Glauber dynamics of a lattice gas on the sawtooth chain

Every site of the sawtooth chain (each base site has 2 base bonds and 2 slanted bonds; each tip site has 2 slanted bonds) has a particle (●) or none (○). A configuration's weight has a factor 0 per base bond with both ends occupied, 3/2 per slanted bond with both ends occupied and 1/4 per particle on base sites. At rate 1 each site is redrawn given the rest. Bound the generator's least nonzero decay rate Δ, for all large periodic systems whose length is a multiple of 6 cells.

All bounds and ranges are rounded outwards (lower limits down, upper ones up). The percentage width comes from the printed bounds.

Dobrushin's bound. A one-site difference between two coupled copies heals at rate 1. It spreads to a neighbour no faster than its influence, the total variation by which it changes that neighbour's law. So Δ ≥ 1 − Σ influence. Throughout, outside neighbours are treated as independent, even if shared or adjacent, which only adds cases. A site's law, as one neighbour (the partner) changes, with one row for each value of its odds:
other neighbours | odds ●:○ without the partner | P(●) if the partner is ●, ○ | influence
base site, base bond:
base ●, slanted ●● | 0:1 | 0, 0 | 0
base ○, slanted ●● | 9:16 | 0, 9/25 | 9/25
base ○, slanted ●○ | 3:8 | 0, 3/11 | 3/11
base ○, slanted ○○ | 1:4 | 0, 1/5 | 1/5
base site, slanted bond:
base ●●, slanted ● | 0:1 | 0, 0 | 0
base ○○, slanted ● | 3:8 | 9/25, 3/11 | 24/275
base ○○, slanted ○ | 1:4 | 3/11, 1/5 | 4/55
tip site, slanted bond:
slanted ● | 3:2 | 9/13, 3/5 | 6/65
slanted ○ | 1:1 | 3/5, 1/2 | 1/10
Here weighting base and tip sites 4:1 multiplies each term by the neighbour's weight over the site's, and 1 − max(2·0.36 + (1/2)·0.1, 8·24/275) gives Δ ≥ 0.23.

Pairs. Minus the generator is a sum H of projectors hₓ = 1 − (conditional average over site x), which commute unless adjacent, so H² ≥ H + Σ{h,h′} over bonds. Also {h,h′} ≥ −c(th + h′/t) for any t > 0, with c the two sites' maximal correlation given the rest. The largest distinct values:
bond | their odds without each other | joint weights | c²
base | 9:16, 9:16 | [[0,9], [9,16]] | 81²/(9·25·9·25) = 81/625
base | 9:16, 3:8 | [[0,9], [6,16]] | 54²/(9·22·6·25) = 27/275
base | 9:16, 1:4 | [[0,9], [4,16]] | 36²/(9·20·4·25) = 9/125
base | 3:8, 3:8 | [[0,3], [3,8]] | 9²/(3·11·3·11) = 9/121
slanted | 3:8, 3:2 | [[27,12], [48,32]] | 288²/(39·80·75·44) = 0.00806
slanted | 3:8, 1:1 | [[9,6], [16,16]] | 48²/(15·32·25·22) = 12/1375
slanted | 1:4, 3:2 | [[9,4], [24,16]] | 48²/(13·40·33·20) = 24/3575
slanted | 1:4, 1:1 | [[3,2], [8,8]] | 8²/(5·16·11·10) = 2/275
So c ≤ 0.36 on base bonds and 0.0935 on slanted bonds. Then weighting base and tip sites 4:1 multiplies each term by the neighbour's weight over the site's, and 1 − max(2·0.36 + (1/2)·0.0935, 8·0.0935) gives Δ ≥ 0.233.

The coefficient of h may depend on the other sites, which h leaves alone. An exact check shows {h,h′} + ah + a′h′ ≥ 0 with these a, listed by the site's odds without its partner, for partner ●, ○ (a dash where h vanishes):
base site, base bond: 9:16 → –, 0.37; 3:8 → –, 0.28; 1:4 → –, 0.21
tip site, slanted bond: 3:2 → 1, 0.35; 1:1 → 0.3, 0.32
base site, slanted bond: 3:8 → −0.04, 0.13; 1:4 → −0.03, 0.12
Over its bonds, a site's a add up to 2·0.37 − 2·0.04 = 0.66 amid base ○○, slanted ●● (base); 2·0.28 + 0.13 − 0.03 = 0.66 amid base ○○, slanted ●○ (base); 2·0.21 + 2·0.12 = 0.66 amid base ○○, slanted ○○ (base); 0.35 + 0.3 = 0.65 amid slanted ●○ (tip); 2·0.32 = 0.64 amid slanted ○○ (tip). Leaving out cases in which two neighbours exclude each other, the largest possible sum is 0.66, so Δ ≥ 0.34.

Clusters. A semidefinite program shares the products in H² among the bonds and the connected sets of k sites, so that each set's Σb{h,h′} + Σah is ≥ 0 for every boundary. Then Δ ≥ 1 − Σa, summed over the sets that contain a site, amid neighbours that do not exclude each other.
k | shapes | boundary cases | Δ ≥ (each a constant) | Δ ≥ (each a depends on the neighbours) | unknowns in the latter | seconds
2 | 2 | 15 | 0.234 | 0.363 | 11 | 0.02
3 | 4 | 81 | 0.399 | 0.491 | 50 | 0.09
4 | 5 | 222 | 0.449 | 0.524 | 94 | 0.5
5 | 9 | 720 | 0.486 | 0.529 | 201 | 5
Without the positive products of non-neighbours, k = 5 gives 0.456.

Upper bound. Δ ≤ ⟨H²⟩/⟨H⟩ for any test function. Take Σεₓuₓ, with u = 1, 0 on ●, ○ and ε having phases in multiples of π/3 whose differences have mean cosine −1 on base bonds and 0 on slanted bonds (averaging over the pattern's symmetric images gives every such bond that mean), of size 4:1 on base and tip sites. With dₓ = hₓuₓ, the ratio is 1 + 2Σ_bonds Re(ε*ε′)⟨dd′⟩/Σ_sites |ε|²⟨d²⟩. Each average lies between its extremes over all boundary conditions of a surrounding patch:
patch | ⟨d²⟩ base | ⟨d²⟩ tip | ⟨dd′⟩ base | ⟨dd′⟩ slanted | Δ ≤
7 sites (0.02 s) | 0.113 to 0.167 | 0.2456 to 0.2466 | 0.0235 to 0.0438 | −0.0167 to −0.0113 | 0.743
10 sites (0.03 s) | 0.123 to 0.139 | 0.2461 to 0.2465 | 0.0246 to 0.0315 | −0.0139 to −0.0123 | 0.682
14 sites (0.06 s) | 0.131 to 0.135 | 0.24619 to 0.24628 | 0.0282 to 0.0299 | −0.0135 to −0.0131 | 0.625
20 sites (0.9 s) | 0.1326 to 0.1331 | 0.246243 to 0.246253 | 0.0287 to 0.0289 | −0.01331 to −0.01326 | 0.614
Per cell, the last is 1 + (−32·0.0287)/(16·0.1331 + 0.246253). So 0.529 ≤ Δ ≤ 0.614, a width of 14% of the upper bound.